Bazley against Temple for (p̄, K⁻, ¹⁴N)

With rounded mass ratios and Coulomb forces alone, (p̄, K⁻, ¹⁴N) has masses 15/8, 1 and 26 and charges −1, −1 and 7. In the 3D continuum (ħ = 1),
H = 4p₁²/15 + p₂²/2 + p₃²/52 + 1/r₁₂ − 7/r₁₃ − 7/r₂₃.
E is the bottom of the spectrum at zero total momentum.

Final and intermediate bounds are rounded outwards (lower ones down, upper ones up), with the masses around a fixed centre rounded up. Gaps come from the printed bounds.

1. Bazley's projection. Since p₃² = (p₁ + p₂)² = p₁²/2 − p₂² + 2((1/2)p₁ + p₂)², the kinetic energy is at least that of masses 1.81 and 1.04 around a fixed centre. Without 1/r₁₂ the ground state is exp(−12.67r₁₃ − 7.28r₂₃), at −44.345 − 25.48 = −69.825, and the next level is 19.11 higher. That alone gives E ≥ −69.825. The bare ground state has ⟨r₁₂⟩ = 3/25.34 + 3/14.56 − (3·12.67² + 7·12.67·7.28 + 3·7.28²)/(2·19.95³) ≤ 0.2435, so by Cauchy–Schwarz 1/r₁₂ is at least 1/0.2435 times its projector. That lifts this one state and leaves the next level where it is.
E ≥ −69.825 + min(1/0.2435, 19.11) ≥ −65.719. It also shows that H's second level is at least −50.715.

2. Unscreened exponents. For ψ = exp(−12.2r₁₃ − 6.74r₂₃),
Hψ/ψ = −25794749/390000 − 47/(1950r₁₃) − 1/(1300r₂₃) + 1/r₁₂ − (20557/6500)·cos θ, with θ the angle at 3.
1/r₁₃ has mean and standard deviation 12.2, and 1/r₂₃ has 6.74; cos θ has mean 0 and variance 1/3. These are independent. Particle 2's cloud has the potential 1/r − (6.74 + 1/r)e^(−13.48r), and ⟨1/r₁₂²⟩ = ∫k dk/((1 + k²/595.36)(1 + k²/181.7104))².
⟨1/r₁₂⟩ = 12.2·6.74·(12.2² + 3·12.2·6.74 + 6.74²)/18.94³ ≈ 5.33667
⟨1/r₁₂²⟩ = 2·82.228²·194.2676/103.4124² − 8·82.228⁴·ln(12.2/6.74)/103.4124³ ≈ 49.4174, so Var(1/r₁₂) ≈ 20.937
⟨1/(r₁₂r₁₃)⟩ = 12.2²·6.74·25.68/18.94² ≈ 71.8149, so their covariance is about 6.7075
⟨1/(r₁₂r₂₃)⟩ = 6.74²·12.2·31.14/18.94² ≈ 48.1103, so their covariance is about 12.141
⟨cos θ/r₁₂⟩ = 82.228²/18.94³ ≈ 0.99518
H's mean is −25794749/390000 − (47/1950)·12.2 − (1/1300)·6.74 + 5.33667, between −61.103 and −61.102, so E ≤ −61.102. Its variance, about ((47/1950)·12.2)² + ((1/1300)·6.74)² + (20557/6500)²/3 + 20.937 − (47/975)·6.7075 − (1/650)·12.141 − (20557/3250)·0.99518, is at most 17.73.
Temple's inequality, mean − variance/(second level − mean), gives E ≥ −61.103 − 17.73/(61.102 − 50.715) ≥ −62.810.

3. Screened exponents. For ψ = exp(−12r₁₃ − 6.2r₂₃),
Hψ/ψ = −79467/1300 − 9/(65r₁₃) − 73/(130r₂₃) + 1/r₁₂ − (186/65)·cos θ.
1/r₁₃ has mean and standard deviation 12, and 1/r₂₃ has 6.2.
⟨1/r₁₂⟩ = 12·6.2·(12² + 3·12·6.2 + 6.2²)/18.2³ ≈ 5.00610
⟨1/r₁₂²⟩ = 2·74.4²·182.44/105.56² − 8·74.4⁴·ln(12/6.2)/105.56³ ≈ 43.6440, so Var(1/r₁₂) ≈ 18.583
⟨1/(r₁₂r₁₃)⟩ = 12²·6.2·24.4/18.2² ≈ 65.7660, so their covariance is about 5.6928
⟨1/(r₁₂r₂₃)⟩ = 6.2²·12·30.2/18.2² ≈ 42.0561, so their covariance is about 11.018
⟨cos θ/r₁₂⟩ = 74.4²/18.2³ ≈ 0.91819
H's mean is −79467/1300 − (9/65)·12 − (73/130)·6.2 + 5.00610, between −61.266 and −61.265, so E ≤ −61.265. Its variance, about ((9/65)·12)² + ((73/130)·6.2)² + (186/65)²/3 + 18.583 − (18/65)·5.6928 − (73/65)·11.018 − (372/65)·0.91819, is at most 16.99.
Temple's inequality gives E ≥ −61.266 − 16.99/(61.265 − 50.715) ≥ −62.877.

4. Retuned exponents, aimed at Temple's bound. For ψ = exp(−12.2r₁₃ − 6.5r₂₃),
Hψ/ψ = −5030257/78000 − 47/(1950r₁₃) − 0.25/r₂₃ + 1/r₁₂ − 3.05·cos θ.
1/r₁₃ has mean and standard deviation 12.2, and 1/r₂₃ has 6.5.
⟨1/r₁₂⟩ = 12.2·6.5·(12.2² + 3·12.2·6.5 + 6.5²)/18.7³ ≈ 5.20230
⟨1/r₁₂²⟩ = 2·79.3²·191.09/106.59² − 8·79.3⁴·ln(12.2/6.5)/106.59³ ≈ 47.0515, so Var(1/r₁₂) ≈ 19.988
⟨1/(r₁₂r₁₃)⟩ = 12.2²·6.5·25.2/18.7² ≈ 69.7189, so their covariance is about 6.2508
⟨1/(r₁₂r₂₃)⟩ = 6.5²·12.2·30.9/18.7² ≈ 45.5472, so their covariance is about 11.732
⟨cos θ/r₁₂⟩ = 79.3²/18.7³ ≈ 0.96166
H's mean is −5030257/78000 − (47/1950)·12.2 − 0.25·6.5 + 5.20230, between −61.208 and −61.207, so E ≤ −61.207. Its variance, about ((47/1950)·12.2)² + (0.25·6.5)² + 3.05²/3 + 19.988 − (47/975)·6.2508 − 0.5·11.732 − 6.1·0.96166, is at most 13.79.
Temple's inequality gives E ≥ −61.208 − 13.79/(61.207 − 50.715) ≥ −62.523.

Result: −62.523 ≤ E ≤ −61.265. Relative to the trial state's total binding, 61.265, the gaps are 14.0% (no repulsion), 7.3% (Bazley), 2.5% (Temple, unscreened exponents), 2.6% (Temple, screened exponents) and 2.1% (Temple, retuned exponents). A large basis gives −61.304 (uncertified), 1.219 above the lower bound and 0.039 below the upper. By Eckart's inequality, the ground state's weight in exp(−12r₁₃ − 6.2r₂₃) is at least (61.265 − 50.715)/(62.523 − 50.715) ≥ 0.89.